Free energy of the Ising antiferromagnet on the dual bow-tie lattice with two types of bond

The infinite dual bow-tie lattice has sites A, B and C in each cell (x,y). With a bare letter meaning cell 0, the bonds of type 1 are the translates of A–B, A–C(0,−1) and B–C; those of type 2 are the translates of A–B(1,0) and B–C(−1,0). Each site has a spin + or −, and δᵢⱼ is 1 for equal spins and 0 otherwise. The Boltzmann weight has a factor (2/3)^δᵢⱼ for each bond of type 1 and (1/5)^δᵢⱼ for each bond of type 2. Up to a shift of the energy's zero, that is H = −ΣJσᵢσⱼ with βJ₁ = −0.203 and βJ₂ = −0.805. Z sums these weights on a box of N sites with free boundaries. Bound p = lim (ln Z)/N, which is −βf per site.

Bounds are rounded outwards (lower ones down, upper ones up). Gaps and percentages come from the printed numbers.

Label sublattices by y mod 2, and give the states +, − independent probabilities (1/10, 9/10) on A₀ and C₀; (9/10, 1/10) on A₁ and C₁; (22/23, 1/23) on B₀; (1/23, 22/23) on B₁. By Gibbs–Bogoliubov, p is at least any state's entropy plus its mean log weight, here 0.27634 + 0.14986 ln(2/3) + 0.08986 ln(1/5), so p ≥ 0.0709.

Order the sites by y, then x, then letter, and write the weight as a product of one factor W per site, which depends on that site and on a few earlier ones, its shield. Summing over the last site turns its W into a number R(shield), and so on backwards, so each site multiplies Z by between min R and max R. Moving a positive factor from some sites in one W to their translates in another leaves p unchanged, and can make R more even. Each site is numbered 0, and its shield 1, 2, … is the first k of its list, but always includes those before the semicolon, with which it interacts.
A: C(0,−1); C(−1,0), A(−1,0), C(1,−1), C(2,−1), C(3,−1), C(−2,0), C(4,−1), C(−3,0), C(5,−1), C(−4,0)
B: A, C(−1,0), A(−1,0); C(1,−1), C(2,−1), C(−2,0), C(3,−1), C(−3,0), C(4,−1), C(−4,0), C(5,−1)
C: B; A, C(1,−1), C(−1,0), C(2,−1), C(−2,0), C(3,−1), C(−3,0), C(4,−1), C(−4,0), C(5,−1)
Shield states are listed up to reversing all spins.

With nothing moved, only the sites that interact with site 0 matter.
A: W = (2/3)^δ₀₁, and R = 2/3 + 1 = 5/3 always.
B: W = (2/3)^δ₀₁ · (1/5)^(δ₀₂ + δ₀₃), so R(+++) = 2/75 + 1 = 77/75, R(++−) = R(+−+) = 2/15 + 1/5 = 1/3, R(+−−) = 2/3 + 1/25 = 53/75.
C: W = (2/3)^δ₀₁, and R = 2/3 + 1 = 5/3 always.
Hence 5/3 × 1/3 × 5/3 ≤ e^(3p) ≤ 5/3 × 77/75 × 5/3, and −0.026 ≤ p ≤ 0.350.

At k = 2, move factors from 1,2 of B to 0,2 of A; 2,3 of B to 0,2 of C and 1,2 of C to 0,1 of B.
A: W = (2/3)^δ₀₁ · (13/10)^δ₀₂, so R(++) = 13/15 + 1 = 28/15, R(+−) = 2/3 + 13/10 = 59/30.
B: W = (2/3)^δ₀₁ · (1/5)^(δ₀₂ + δ₀₃) · (10/13)^δ₁₂ · (2/5)^δ₂₃ · (5/6)^δ₀₁, so R(+++) = 4/585 + 4/13 = 184/585, R(++−) = 10/117 + 2/13 = 28/117, R(+−+) = 1/9 + 1/5 = 14/45, R(+−−) = 2/9 + 2/125 = 268/1125.
C: W = (2/3)^δ₀₁ · (5/2)^δ₀₂ · (6/5)^δ₁₂, so R(++) = 2 + 6/5 = 16/5, R(+−) = 2/3 + 5/2 = 19/6.
Hence 28/15 × 268/1125 × 19/6 ≤ e^(3p) ≤ 59/30 × 184/585 × 16/5, and 0.114 ≤ p ≤ 0.228.

At k = 3, move factors from 1,2 of A to 3,0 of C; 2,3 of A to 0,2 of C; 1,2 of B to 0,2 of A; 1,3 of B to 0,3 of A; 2,3 of B to 0,2 of C and 1,2 of C to 0,1 of B.
A: W = (2/3)^δ₀₁ · (20/19)^δ₁₂ · (30/31)^δ₂₃ · (43/33)^(δ₀₂ + δ₀₃), so R(+++) = 1.153 + 1.019 = 2.172, R(++−) = 0.914 + 1.372 = 2.286, R(+−+) = 0.869 + 1.303 = 2.172, R(+−−) = 0.645 + 1.643 = 2.288.
B: W = (2/3)^δ₀₁ · (1/5)^(δ₀₂ + δ₀₃) · (33/43)^(δ₁₂ + δ₁₃) · (31/78)^δ₂₃ · (27/32)^δ₀₁, so R(+++) = 0.005267 + 0.234077 ≈ 0.2393, R(++−) = R(+−+) = 0.0863 + 0.1535 = 0.2398, R(+−−) = 0.2236 + 0.0159 = 0.2395.
C: W = (2/3)^δ₀₁ · (19/20)^δ₀₃ · (31/30)^δ₀₂ · (78/31)^δ₀₂ · (32/27)^δ₁₂, so R(+++) = 1.952 + 1.185 = 3.137, R(++−) = 2.054 + 1.126 = 3.180, R(+−+) = 0.633 + 2.600 = 3.233, R(+−−) = 0.667 + 2.470 = 3.137.
Hence, rounding outwards, 2.171 × 0.2393 × 3.136 ≤ e^(3p) ≤ 2.289 × 0.2399 × 3.234, and 0.162 ≤ p ≤ 0.192.

At k = 4, move factors from 1,3 of A to 4,0 of A; 1,2 of A to 3,0 of C; 2,3 of A to 0,2 of C; 1,2 of B to 0,2 of A; 1,3 of B to 0,3 of A; 2,3 of B to 0,2 of C and 1,2 of C to 0,1 of B.
A: W = (2/3)^δ₀₁ · (55/58)^(δ₀₄ − δ₁₃) · (25/24)^δ₁₂ · (51/53)^δ₂₃ · (30/23)^(δ₀₂ + δ₀₃), so R(++++) = 1.137 + 1.057 = 2.194, R(+++−) = 2.201, R(++−+) = 2.218, R(++−−) = 2.194, R(+−++) = 2.245, R(+−+−) = 2.221, R(+−−+) = 0.608 + 1.637 = 2.245, R(+−−−) = 2.194.
B: W = (2/3)^δ₀₁ · (1/5)^(δ₀₂ + δ₀₃) · (23/30)^(δ₁₂ + δ₁₃) · (33/83)^δ₂₃ · (16/19)^δ₀₁, so R(++++) = R(+++−) = 0.0052 + 0.2337 = 0.2389, R(+−−+) = R(+−−−) = 0.2232 + 0.0159 = 0.2391, and otherwise R = 0.2394.
C: W = (2/3)^δ₀₁ · (24/25)^δ₀₃ · (53/51)^δ₀₂ · (83/33)^δ₀₂ · (19/16)^δ₁₂, so R(++++) = R(+++−) = 1.986 + 1.188 = 3.174, R(++−+) = R(++−−) = 2.069 + 1.140 = 3.209, R(+−++) = R(+−+−) = 0.640 + 2.614 = 3.254, R(+−−+) = R(+−−−) = 0.667 + 2.509 = 3.176.
Hence, rounding outwards, 2.193 × 0.2389 × 3.173 ≤ e^(3p) ≤ 2.246 × 0.2395 × 3.254, and 0.169 ≤ p ≤ 0.187.

Next, arbitrary moved factors are optimized for each side separately, the lower one by a local search. The upper bound is then the Markov entropy decomposition, which replaces the entropy per site by that of a site given its shield. Gaps are relative to Δ = p + 0.0461, the gain over uniformly random states, which is 0.223 at the midpoint of the best bounds.
k | shield states | p ≥ | p ≤ | gap/Δ | time
1 | 6 | −0.026 | 0.350 | 169% | 0.08 s
2 | 8 | 0.137 | 0.219 | 37% | 0.1 s
3 | 12 | 0.163 | 0.189 | 12% | 0.1 s
4 | 24 | 0.1732 | 0.1801 | 3.1% | 0.1 s
5 | 48 | 0.1756 | 0.1778 | 0.99% | 0.1 s
7 | 192 | 0.17639 | 0.17698 | 0.26% | 0.2 s
9 | 768 | 0.17660 | 0.17678 | 0.081% | 2 s
11 | 3,072 | 0.176666 | 0.176714 | 0.022% | 39 s

Adding C(−1,0) for A and A for C at k = 2 divides the gap by 4.6, while adding A(−1,0) for A and C(1,−1) for C at k = 3 removes 68% of it. The table's lower bounds first beat the product state's at k = 2. The Bethe approximation, 0.1703, lies 2.9% of Δ below the best lower bound. At k = 7, the upper bound is 0.350 with nothing moved, no better with one-site factors, 0.17713 with pairs, no better with triples and 0.17698 with four-site factors, as with all factors.

The local distribution that attains the k = 11 upper bound has, uncertified, ⟨δᵢⱼ⟩ = 0.366 on type 1 and ⟨δᵢⱼ⟩ = 0.158 on type 2, against 0.150 and 0.135 in the product state. With the weight (1/5)^(δᵢⱼ) changed to w^(δᵢⱼ), the bounds on p are these.
w | product state ≥ | k = 7 ≥ | k = 7 ≤
1/15 | 0.020 | 0.1022 | 0.1042
1/8 | 0.040 | 0.1355 | 0.1367
1/6 | 0.056 | 0.15851 | 0.15930
1/5 | 0.070 | 0.17639 | 0.17698
1/4 | 0.094 | 0.20245 | 0.20284
1/3 | 0.140 | 0.24396 | 0.24415
1/2 | 0.259 | 0.320575 | 0.320615